Josephson array at offset charge 1/3 on the square lattice: moment bootstrap

On the infinite square lattice, each site has a phase θ and an integer charge n = −i∂/∂θ. A site has 4 neighbours. With ν = n − 1/3 and θ_ij = θ_i − θ_j,
H = ½ Σ ν_i² − ¼ Σ_⟨ij⟩ cos θ_ij.
Bound the ground-state energy per site, e.

Bounds and proved ranges are rounded outwards (lower ends down, upper ends up). Gaps come from the rounded bounds.

A first lower bound is an uncertainty relation. Let C + iS = ¼ Σ_j exp i(θ − θ_j) around a site, so that C² + S² ≤ 1. For A = ν − i(0.6)S, A†A ≥ 0 reads ν² ≥ 0.6C − 0.36S². A site's energy is at least ½ν² − ½C ≥ 0.18C² − 0.2C − 0.18, so e ≥ −53/225. Using instead ν² ≥ 1/9 and C ≤ 1 gives −4/9.

Trial states give the upper bounds −0.0667 from a mean-field product with ⟨n⟩ = 0.32 and |⟨exp iθ⟩| = 0.69; −0.0733 from a product of clusters of 4 sites.

The bootstrap works with the moments of a large periodic lattice's ground state, which stays a ground state when averaged over the space group, complex conjugation and the global phase. Let 1 be a neighbour of site 0, with a prime for another such neighbour, and average over the choices. Products are Weyl-ordered. Then
e = ½⟨ν²⟩ − ½⟨cos(θ₀ − θ₁)⟩.
Minimizing this under constraints that the ground state obeys gives a lower bound. For any operators O, the matrix ⟨O†O′⟩ is positive (positivity), and ⟨[H, O]⟩ = 0 (stationarity). As no O can lower the energy, the matrix G(O, O′) = ½⟨O†[H, O′] + O′†[H, O]⟩ is positive too (stability). For example,
⟨[H, ν₀ exp i(θ₀ − θ₁)]⟩ = −1/8 − (3/8)⟨cos(θ₁ − θ₁′)⟩ − ⟨ν₀ν₁ cos(θ₀ − θ₁)⟩ + ⟨ν₀² cos(θ₀ − θ₁)⟩ + (1/8)⟨cos(2θ₀ − 2θ₁)⟩ + (3/8)⟨cos(2θ₀ − θ₁ − θ₁′)⟩ = 0
G(exp(iθ), exp(iθ)) = 1/2 + ⟨ν⟩
G(exp(−iθ), exp(−iθ)) = 1/2 − ⟨ν⟩
G(exp i(θ₀ − θ₁), exp i(θ₀ − θ₁)) = 1

The first rung is positivity for the operators 1, ν₀, and ν_j and exp ±iθ_0j for the 4 neighbours j of site 0. Later rungs add stationarity and stability, which grow with the moments in use, and these groups of operators (not counting any that the first rung has):
phases (25 operators): exp iθ within three steps
far (32 operators): ν and exp iθ_ij on bonds with an end within one step
two-step (28 operators): exp iθ_ik for two-step paths ijk that contain site 0
doubles (44 operators): exp 2iθ_ij on bonds at site 0, and exp ±i(θ_ji + θ_jk) for paths ijk that contain site 0
kicks (52 operators): exp iθ_i times 1, ν_i, ν_j or exp iθ_ij, and adjoints, on the same bonds
currents (16 operators): ν_i exp ±iθ_ij there
integers: ⟨O†N(N − 1)O′⟩ is positive for phase factors O, as N = n₀ or n₀ + n_j is a whole number
Each dual certificate is checked in interval arithmetic. Its residual is controlled by a priori bounds from ⟨ν²⟩ ≤ 1.2, which holds because e is at most the energy of n = 0.

Each row keeps the earlier constraints. Where there was a choice, the first column shows the gap that each candidate would leave, and the best was taken. Gaps to −0.0733 are relative to the best trial state's gain over the state n = 0, which is 1/18 + 0.0733 ≈ 0.1289.
gap if added | added | moments | largest matrix | e ≥ | gap | seconds (other candidates excluded)
– | first rung | 14 | 14 | −0.1888 | 90% | 0.01
phases 90%, far 82%, two-step 70%, doubles 60%, kicks 50%, currents 50%, integers 88%, stationarity 90%, stability 90% | kicks | 48 | 26 | −0.1374 | 50% | 0.03
phases 50%, far 49%, two-step 48%, doubles 50%, currents 50%, integers 44%, stationarity 49%, stability 50% | integers | 76 | 26 | −0.1302 | 44% | 0.05
phases 44%, far 42%, two-step 42%, doubles 44%, currents 40%, stationarity 43%, stability 44% | currents | 78 | 30 | −0.1248 | 40% | 0.06
phases 40%, far 33%, two-step 31%, doubles 37%, stationarity 38%, stability 40% | two-step | 218 | 58 | −0.1133 | 31% | 0.1
phases 31%, far 28%, doubles 29%, stationarity 30%, stability 31% | far | 298 | 90 | −0.1097 | 28% | 0.2
phases 28%, doubles 27%, stationarity 27%, stability 28% | doubles | 479 | 134 | −0.1077 | 27% | 0.6
phases 27%, stationarity 25%, stability 27% | stationarity | 479 | 134 | −0.1061 | 25% | 0.7
phases 25%, stability 25% | phases | 501 | 134 | −0.1061 | 25% | 0.7
– | stability | 572 | 134 | −0.1061 | 25% | 0.9
The last rung has 39 stationarity equations. Its gap is 36% without currents, 33% without integers, 29% without far, 28% without two-step, 27% without doubles, 27% without stationarity and still 25% without any one of phases, stability or kicks.

Some optimal moments of the first and last rungs follow. They are uncertified, and quantities at an optimum use their unrounded values. Extremizing a moment on the last rung, with the energy held below the best trial state's, proves a range for it. A dash marks a first-rung moment that isn't in e.
moment | first rung | last rung | proved range
⟨ν⟩ | – | −0.04 | −0.21 to 0.21
⟨ν²⟩ | 0.19 | 0.32 | 0.23 to 0.46
⟨cos(θ₀ − θ₁)⟩ | 0.57 | 0.54 | 0.38 to 0.61
⟨ν₀ν₁⟩ | – | −0.06 | −0.16 to 0.04
⟨cos(2θ₀ − 2θ₁)⟩ | – | 0.07 | −0.02 to 0.13
The mean charge ⟨n⟩ = ⟨ν⟩ + 1/3 is strictly between 0 and 1, which excludes a Mott insulator of integer filling. In all, −0.1061 ≤ e ≤ −0.0733. Fitted to the last rung's moments, the operator A ≈ ν₀ + 0.037 − 0.3i Σ_j sin θ_0j + 0.058i Σ_j sin 2θ_0j has ⟨A†A⟩ = 0.020 before rounding, against 0.32 for its first term alone, so its square is a nearly tight constraint.

With kicks, integers, currents, two-step and far added, at other Josephson couplings:
factor | e ≥ | trial state's e | ⟨ν⟩
1/4 | 0.0499 | 0.0518 | −0.34 to −0.20
1/2 | 0.011 | 0.032 | −0.34 to 0.14
2 | −0.414 | −0.348 | −0.37 to 0.37
4 | −1.134 | −1.072 | −0.35 to 0.35